The binding threshold of a sech-type well on the line

(a) A particle on the line has H = −d²/dx² + V with V = gP and P = sech²x − (19/16) sech⁶x (ħ²/2m = 1). Enclose the coupling g* > 0 above which it has a negative level.
(b) As in (a), with P = sech²x − (5/4) sech⁶x.

Bounds are rounded outwards (lower ones down, upper ones up). Gaps and percentages come from the rounded numbers as printed.

(a) A lowest bound state would be nodeless, and so lie among even states. Put y = sech²x ∈ (0, 1], so that y′ = −2y tanh x, tanh²x = 1 − y and P = y − 19y³/16. For real W(x), integrating ‖ψ′ + Wψ‖² by parts gives H = A†A + U, with A = d/dx + W and U = V + W′ − W². As A†A ≥ 0, H ≥ inf U, and a number lies under U if the difference can be written with no negative term. If U ≥ 0 at some g, nothing binds there or at any smaller g.

At g = 50, W = (19y/2) tanh x has
  W′ = 57y²/2 − 19y and W² = 361y²/4 − 361y³/4
  U = 31y − 247y²/4 + 247y³/8 = (247/8)y(y − 1)² + y/8 ≥ 0
so g* ≥ 50.

At g = 53, W = (37y/3 − 7y²/3) tanh x has
  W′ = −74y/3 + 139y²/3 − 35y³/3 and W² = 1369y²/9 − 629y³/3 + 63y⁴ − 49y⁵/9
  U = 85y/3 − 952y²/9 + 2161y³/16 − 63y⁴ + 49y⁵/9 = y(1 − y)[(y − 3/4)²(889/18 − 49y/9) + (47/96 − 13y/36)] + y/16 ≥ 0
so g* ≥ 53.

Take ψ = φ = sech⁹x. Averaging over the normalized φ², ⟨yⁿ⁺¹⟩/⟨yⁿ⟩ = 2(n + 9)/(2n + 19), so ⟨y⟩ = 18/19 and ⟨y³⟩ = 2640/3059. Then
  kinetic = ⟨81 − 81y⟩ = 81 − 1458/19 = 81/19
  potential/g = ⟨y − 19y³/16⟩ = 18/19 − 165/161 = −237/3059
so it binds once g > (81/19)/(237/3059) = 4347/79, and g* ≤ 4347/79 < 55.03.

So 53.00 ≤ g* ≤ 55.03, a gap of 3.7% of g* itself. Numerically (uncertified) g* ≈ 54.504. On the same scale the lower bounds 50.00 and 53.00 miss it by 8.3% and 2.8%, and the upper by 0.97%.

(b) Put y = sech²x ∈ (0, 1], so that y′ = −2y tanh x, tanh²x = 1 − y and P = y − 5y³/4.

At g = 27, W = 7y tanh x has
  W′ = 21y² − 14y and W² = 49y² − 49y³
  U = 13y − 28y² + 61y³/4 = (61/4)y(y − 56/61)² + 9y/61 ≥ 0
so g* ≥ 27.

At g = 29, W = (35y/4 − 3y²/2) tanh x has
  W′ = −35y/2 + 129y²/4 − 15y³/2 and W² = 1225y²/16 − 1645y³/16 + 57y⁴/2 − 9y⁵/4
  U = 23y/2 − 709y²/16 + 945y³/16 − 57y⁴/2 + 9y⁵/4 = y(1 − y)[(y − 2/3)²(93/4 − 9y/4) + (7/6 − 13y/16)] ≥ 0
so g* ≥ 29.

Take ψ = φ = sech⁷x. Averaging over the normalized φ², ⟨yⁿ⁺¹⟩/⟨yⁿ⟩ = 2(n + 7)/(2n + 15), so ⟨y⟩ = 14/15 and ⟨y³⟩ = 1344/1615. Then
  kinetic = ⟨49 − 49y⟩ = 49 − 686/15 = 49/15
  potential/g = ⟨y − 5y³/4⟩ = 14/15 − 336/323 = −518/4845
so it binds once g > (49/15)/(518/4845) = 2261/74, and g* ≤ 2261/74 < 30.56.

So 29.00 ≤ g* ≤ 30.56, a gap of 5.2% of g* itself. Numerically (uncertified) g* ≈ 29.899. On the same scale the lower bounds 27.00 and 29.00 miss it by 9.7% and 3.0%, and the upper by 2.2%.